Second-order perturbation theory made rigorous: a lower bound on the ²P energy of Ru³⁷⁺

In Ru³⁷⁺, N = 7 electrons move around a fixed nucleus of charge Z = 44. In atomic units their nonrelativistic Hamiltonian is H = Σ h_i + Σ 1/r_ij, with h = −½∇² − Z/r and the second sum over the 21 pairs. We bound E, the lowest energy with total spin S = 1/2, orbital angular momentum L = 1 and even parity, in the continuum and not just in a basis set. H conserves those and the z components of S and L, so we fix them all. States and levels of H always mean those of this sector. Working is shown rounded, but the final bounds have been verified in interval arithmetic from the exact integrals. Bounds on E are rounded outwards, and the windows between them come from the printed numbers. Some other working uses unrounded values, so its last digits may not match, and a number printed as zero may only be small.

Shells and pairs
The levels of h are −Z²/2n², which is −968 for the K shell (1s) and −242 for the L shell (2s and 2p). Call everything orthogonal to them external, or X. There h ≥ −Z²/18 = −107.6. The lowest occupation of the shells is K²L⁵, with a one-electron energy of −(13/8)Z² = −3146. Its only ²P term comes from the configuration 1s² 2s 2p⁴. Call it Φ. Here are the hydrogenic pair states ψ, with the mean number of pairs that Φ has in each. The last column is the squared norm of the part of ψ/r₁₂ in which both electrons are external.
pair | number | ⟨r₁₂⟩ | ⟨1/r₁₂⟩ | both external
1s² ¹S | 1 | 0.04972 | 27.50 | 371
1s2s ¹S | 1/2 | 0.1402 | 10.20 | 70.4
1s2s ³S | 3/2 | 0.1423 | 8.269 | 1.91
1s2p ¹P° | 2 | 0.1161 | 11.43 | 36.6
1s2p ³P° | 6 | 0.1223 | 9.932 | 8.48
2s² ¹S | 0 | 0.1924 | 6.617 | –
2s2p ¹P° | 2 | 0.1529 | 8.422 | 24.8
2s2p ³P° | 2 | 0.2024 | 5.844 | 3.08
2p² ¹S | 1/3 | 0.1553 | 9.539 | 63.5
2p² ³P | 4 | 0.1641 | 7.219 | 6.98
2p² ¹D | 5/3 | 0.1605 | 8.147 | 24.9
The pairs 2s² ¹S and 2p² ¹S have the same symmetry. The element between them is 0.04290 for r₁₂.

The upper bound
Summed over the pairs, the repulsion is 27.50 + (1/2)·10.20 + (3/2)·8.269 + 2·11.43 + 6·9.932 + 2·8.422 + 2·5.844 + (1/3)·9.539 + 4·7.219 + (5/3)·8.147 = 201.6, so the hydrogenic state has the energy −2944.4. With Z − q in place of Z in its orbitals, it has −(13/8)(Z² − q²) + 4.582(Z − q). That is least at q = 1.41, and gives E ≤ −2947.6. Hydrogenic orbitals with the separate charges 43.6 for 1s, 42.1 for 2s and 41.1 for 2p, made orthogonal in order of n, give E ≤ −2949.6.

Floors under the other states
Bazley's inequality says that 1/r₁₂ ≥ Π(Π r₁₂ Π)⁻¹Π for any projector Π on pair states. For each pair we may choose Π according to where the other electrons are, since that commutes with everything that acts on the pair. Take Π to project on the KK, KL or LL pair states, whichever makes the number of K electrons 2. The resulting Hamiltonian conserves the occupation of the shells. With two K electrons, each pair within the K and L shells keeps a repulsion of 1/⟨r₁₂⟩. The exception is 2s² ¹S with 2p² ¹S, whose 2 × 2 matrix has to be inverted. That gives them 5.539 and 6.863, with −1.530 between them. All other pairs keep nothing.

In K²L⁴X, the K and L electrons must have spin 0 or 1. Of such terms, 1s² 2s² 2p² with 1s² 2p⁴ ³P keeps the least repulsion, 20.11 + 7.131 + 3·7.027 + 8.613 + 3·8.176 + 5.539 + 6.541 + 3·4.940 + 6.095 = 114.5 in 1s² 2s² 2p², likewise 123.4 in 1s² 2p⁴, and −0.9 between them. The lower eigenvalue of that matrix is 114.4. In the same way, each other occupation that occurs in the sector has a floor under its energy.
occupation | one-electron energy ≥ | lowest term | repulsion kept | floor
K²L⁴X | −3011.6 | 1s² 2s² 2p² with 1s² 2p⁴ ³P | 114.4 | −2897.2
K²L³X² | −2877.1 | 1s² 2s² 2p with 1s² 2p³ ²P° | 80.9 | −2796.2
KL⁶ | −2420.0 | – | 0 | −2420.0
KL⁵X | −2285.6 | – | 0 | −2285.6
KL⁴X² | −2151.1 | – | 0 | −2151.1
L⁶X | −1559.6 | – | 0 | −1559.6
L⁵X² | −1425.1 | – | 0 | −1425.1
Of the remaining occupations that symmetry doesn't rule out, K²L²X³ has the lowest floor, −2689.2.
Φ itself keeps a repulsion of 160.5, for an energy of −2985.5. So far, then, E ≥ −2985.5.

Treating Φ exactly
We needn't give up any repulsion in Φ. Let μ = ⟨Φ|H|Φ⟩ = −2944.4, and let R = (H − μ)Φ be the residual. Divide the states orthogonal to Φ into parts, such that H is at least the operator that equals μ + g_c on part c, and let w_c be the squared norm of R in that part. For a state aΦ + Σ χ_c, completing the square in each χ_c gives
⟨H − μ + x⟩ ≥ x|a|² + Σ [2 Re(a⟨χ_c|R⟩) + (x + g_c)|χ_c|²] ≥ [x − Σ w_c/(x + g_c)]|a|².
So E ≥ μ − x whenever every x + g_c is positive and x ≥ Σ w_c/(x + g_c). This is the Feshbach–Schur, or Löwdin, bound. Each gap g_c is a floor less μ.

Since Φ is an eigenstate of Σ h_i, R is just the part of (Σ 1/r_ij)Φ that is orthogonal to Φ. Its weight in K²L³X² is 2·24.8 + 2·3.08 + (1/3)·63.5 + 4·6.98 + (5/3)·24.9 = 146. Its weight in K²L⁴X can be estimated from the spherical mean Y(r) of the potential that an outer electron feels from the others. The external part of Y times its orbital has a squared norm of ⟨Y²⟩ less the part within K and L, which is 2582 − 2297 = 285 for 2s and 3026 − 2754 = 272 for 2p. That adds up to 1372 over the outer electrons, and with exchange and the other moves it is 1162. Its whole squared norm is the variance σ² = 2111, and the lowest gap is g = 47.2. Temple's inequality would give x = σ²/g = 44.7. Our inequality with a single part needs x(x + 47.2) = 2111, or x = 28.1. But not all of R lies at the lowest floor. With one part for each occupation, x = 19.2:
part | weight w | gap g | w/(x + g)
K²L⁴X | 1162 | 47.2 | 17.5
K²L³X² | 146 | 148.2 | 0.9
KL⁶ | 65.4 | 524.4 | 0.1
KL⁵X | 195 | 658.8 | 0.3
KL⁴X² | 162 | 793.3 | 0.2
L⁶X | 9.64 | 1385 | 0.0
L⁵X² | 371 | 1519 | 0.2

Step 1
We can divide a part further by the hydrogenic shell n of its external electrons, counting the continuum as n = ∞. Beyond shell n, each has h ≥ −Z²/2(n + 1)². At each step we try separating the next shell wherever we can, as far as n = 4 for one external electron and n = 3 for two.

Fixing the angular momentum l of a lone external electron fixes the parity of the others and limits their L, which can rule out their lowest term. In each part of K²L⁴X that isn't yet divided by l, we try separating the l with the most weight among those that would raise the floor.

The Hamiltonian H′ behind the floors discards D = H − H′ ≥ 0, whose mean in Φ is Δ = 201.6 − 160.5 = 41.1. With P = |Φ⟩⟨Φ|, our bound amounts to dropping (1 − P)D(1 − P). If we drop (1 − τP)D(1 − τP) instead, R is multiplied by τ, and Φ loses (1 − τ)²Δ. Writing s = Σ w_c/(x + g_c), the condition becomes x ≥ (1 − τ)²Δ + τ²s, which at the best τ is x ≥ sΔ/(s + Δ).

Of the seven divisions that we try, we list the best two.
try | x falls by
separate n = 3 in K²L⁴X | 4.0
separate l = 1 in K²L⁴X | 0.6
use the discarded repulsion | 5.4
So we use the discarded repulsion. Then x = 13.8, with s = 20.8.

Step 2
Of the seven divisions that we try, we list the best three.
try | x falls by
separate n = 3 in K²L⁴X | 2.3
separate l = 1 in K²L⁴X | 0.3
separate n = 3 in K²L³X² | 0.1
So we separate n = 3 in K²L⁴X. Then x = 11.5, with:
part | weight w | gap g | w/(x + g)
K²L⁴X with n = 3 for X | 414 | 47.2 | 7.1
K²L⁴X with n ≥ 4 for X | 748 | 94.3 | 7.1

Step 3
The floors don't need any repulsion in Φ. So where Π would put a pair's electron back in the L shell to make K²L⁵, we can instead project on pairs with that electron in shell n = 3. The largest eigenvalue of r₁₂ is under 13.62/Z with a K partner and 16.81/Z with an L partner, so that shell's floor in K²L⁴X rises by 44(2/13.62 + 4/16.81) = 16.9. But Φ then keeps only its KK repulsion, so Δ grows to 181.5.

Of the eight divisions that we try, we list the best three.
try | x falls by
separate l = 1 in K²L⁴X with n = 3 for X | 0.2
separate n = 4 in K²L⁴X | 0.5
separate n = 3 in K²L³X² | 0.1
let the n = 3 electron of K²L⁴X feel the repulsion | −1.6
So we separate n = 4 in K²L⁴X. Then x = 11.0, with:
part | weight w | gap g | w/(x + g)
K²L⁴X with n = 4 for X | 115 | 94.3 | 1.1
K²L⁴X with n ≥ 5 for X | 633 | 116.0 | 5.0

Step 4
Of the eight divisions that we try, we list the best three.
try | x falls by
separate l = 1 in K²L⁴X with n = 3 for X | 0.2
separate l = 1 in K²L⁴X with n ≥ 5 for X | 0.1
separate n = 3 in K²L³X² | 0.1
let the n = 3 electron of K²L⁴X feel the repulsion | −1.3
We keep a try only if it lowers x by at least 0.2, before rounding. Here none does, so we stop.

The proof
Take x = 11.0. The lowest gap of any state is 47.2, so every x + g_c is positive, and Σ w_c/(x + g_c) = 413.70/58.195 + 114.80/105.25 + 633.23/127.03 + 146.38/159.18 + 65.370/535.37 + 195.21/669.82 + 162.09/804.26 + 9.6378/1395.8 + 370.91/1530.3 = 14.97. With Δ = 41.11, that makes sΔ/(s + Δ) = 10.97 ≤ x. So E ≥ μ − 11.0, with μ ≥ −2944.4.

Result
−2955.4 ≤ E ≤ −2949.6. The window of 5.8 is 2.9% of the hydrogenic state's repulsion, where Bazley's inequality alone left 35.9. For comparison, we try the hydrogenic states of six other terms, each at its best q. Two come out below our window, and the higher of those is 1s² 2s² 2p³ ²D°. It has a repulsion of 4.385Z, so with q = 1.35 its energy is at most −2956.0. That proves that the lowest ²P state lies at least 0.6 above the lowest ²D° state.